A one-dimensional cluster A₆B with contact forces

The real line holds six bosons A of mass 5 and one particle B of mass 4. H = Σpᵢ²/2mᵢ + Σgᵢⱼδ(xᵢ − xⱼ) over 21 pairs (ħ = 1), where g(AA) = −3 and g(AB) = −1. Is A₆B stable, and where is the bottom E of its spectrum?

Decimal bounds, including those on the margin of stability, are rounded outwards (lower ones down, upper ones up). Percentages come from the printed bounds.

A pair of reduced mass μ has the cusp exp(−κ|x|), with κ = −μg: κ(AA) = 3 × 5/2 = 15/2 and κ(AB) = 1 × 20/9 = 20/9. So A₂ is bound at −½ × 15/2 × 3 = −45/4 and AB is bound at −½ × 20/9 × 1 = −10/9.

Hall–Post: the internal kinetic energy is the sum of the pairs' relative ones with weights (mᵢ + mⱼ)/34, and each weight divides that pair's energy. That gives E ≥ −15 × (45/4)/(5/17) − 6 × (10/9)/(9/34) = −64685/108 ≥ −598.9352.

Barta: E is at least the least Hψ/ψ of any positive ψ. The product ψ of the 21 cusps cancels every δ, and decays in each gap at the rate a = Σκ of the pairs spanning it. With vᵢ = −∂ᵢ ln ψ/mᵢ, the four orderings up to reflection have
ordering | a | v | Hψ/ψ = −Σ½mv² | probability
AAAAAAB | 715/18, 580/9, 445/6, 620/9, 875/18, 40/3 | −143/18, −89/18, −35/18, 19/18, 73/18, 127/18, 10/3 | −102245/648 − 39605/648 − 6125/648 − 1805/648 − 26645/648 − 80645/648 − 200/9 = −45245/108 | 0.5860
AAAAABA | 715/18, 580/9, 445/6, 620/9, 875/18, 715/18 | −143/18, −89/18, −35/18, 19/18, 73/18, 20/9, 143/18 | −102245/648 − 39605/648 − 6125/648 − 1805/648 − 26645/648 − 800/81 − 102245/648 = −142535/324 | 0.1967
AAAABAA | 715/18, 580/9, 445/6, 620/9, 580/9, 715/18 | −143/18, −89/18, −35/18, 19/18, 10/9, 89/18, 143/18 | −102245/648 − 39605/648 − 6125/648 − 1805/648 − 200/81 − 39605/648 − 102245/648 = −146615/324 | 0.1484
AAABAAA | 715/18, 580/9, 445/6, 445/6, 580/9, 715/18 | −143/18, −89/18, −35/18, 0, 35/18, 89/18, 143/18 | −102245/648 − 39605/648 − 6125/648 − 6125/648 − 39605/648 − 102245/648 = −49325/108 | 0.0689
The least value, in AAABAAA, proves E ≥ −49325/108 ≥ −456.7130. The probabilities go as 1/Πa, halved for AAABAAA with no separate mirror image, and averaging with their unrounded values gives E ≤ −222215/516 ≤ −430.6492.

The v need not be a gradient. Squaring ∂ᵢ + mᵢvᵢ proves E ≥ −max Σ½mv² whenever the separation speeds of two neighbours, before and after their exchange, add up to at least −2g: 6 for AA and 2 for AB. The optimum rounds to this, with v reversed and negated in mirror images.
ordering | v | Σ½mv²
AAAAAAB | −8.05, −5.05, −2.05, 0.95, 3.95, 6.95, 4.09 | 431.7437
AAAAABA | −7.95, −4.95, −1.95, 1.05, 4.05, 2.73, 7.59 | 431.4573
AAAABAA | −7.87, −4.87, −1.87, 1.13, 1.36, 4.68, 7.68 | 431.9802
AAABAAA | −7.77, −4.77, −1.77, 0, 1.77, 4.77, 7.77 | 431.2935
In AAAAAAB, for instance, AA has 2 × 3 = 6 and AB has −2.86 + 4.86 = 2 with AAAAABA. Hence E ≥ −431.9802.

For an upper bound, let the rate in a gap depend freely on the two groups that it separates: a = 39.5 for A–A₅B, 16 for B–A₆, 64.4 for A₂–A₄B, 50.3 for AB–A₅, 74.5 for A₃–A₃B and 69.8 for A₂B–A₄.
ordering | probability, rounded to sum to 1 | v | Σ½mv² | contacts Σga
AAAAAAB | 0.5349 | −7.9, −4.98, −2.02, 0.94, 3.9, 6.86, 4 | 418.1 | −118.5 − 193.2 − 223.5 − 209.4 − 150.9 − 16 = −911.5
AAAAABA | 0.2166 | −7.9, −4.98, −2.02, 0.94, 3.9, 2.7, 7.9 | 439.1 | −118.5 − 193.2 − 223.5 − 209.4 − 50.3 − 39.5 = −834.4
AAAABAA | 0.1692 | −7.9, −4.98, −2.02, 0.94, 1.35, 4.98, 7.9 | 452.1 | −118.5 − 193.2 − 223.5 − 69.8 − 64.4 − 118.5 = −787.9
AAABAAA | 0.0793 | −7.9, −4.98, −2.02, 0, 2.02, 4.98, 7.9 | 456.5 | −118.5 − 193.2 − 74.5 − 74.5 − 193.2 − 118.5 = −772.4
The unrounded entries give E ≤ −431.4116, and sums of 3, 8 and 24 such functions, which lack in–out correlation between identical particles, give −431.4340, −431.4528 and −431.4679 (0.85 s).

Against E ≤ −431.4679, relative gaps are 39% for Hall–Post, 5.9% for Barta and 0.050% for the unrounded v, whose bound is −431.6839 (10 ms). Uncertified, the optimum's multipliers (and the trial state) give probability 0.518 (0.533) to AAAAAAB, 0.223 (0.217) to AAAAABA and 0.176 (0.170) to AAAABAA, the trial state's three likeliest orderings, while ⟨δ⟩ is 17.80 (17.79) for AA and 10.41 (10.39) for AB.

The same bound on the fragments gives thresholds of −1575/4 for B + A₆, at least −251.3995 for A + A₅B, −2035/9 for AB + A₅, at least −140.7000 for A₂ + A₄B, at least −128.0560 for A₂B + A₄ and at least −99.5856 for A₃ + A₃B. So A₆B is stable, by at least 37.7179 and at most 37.9339, against B + A₆.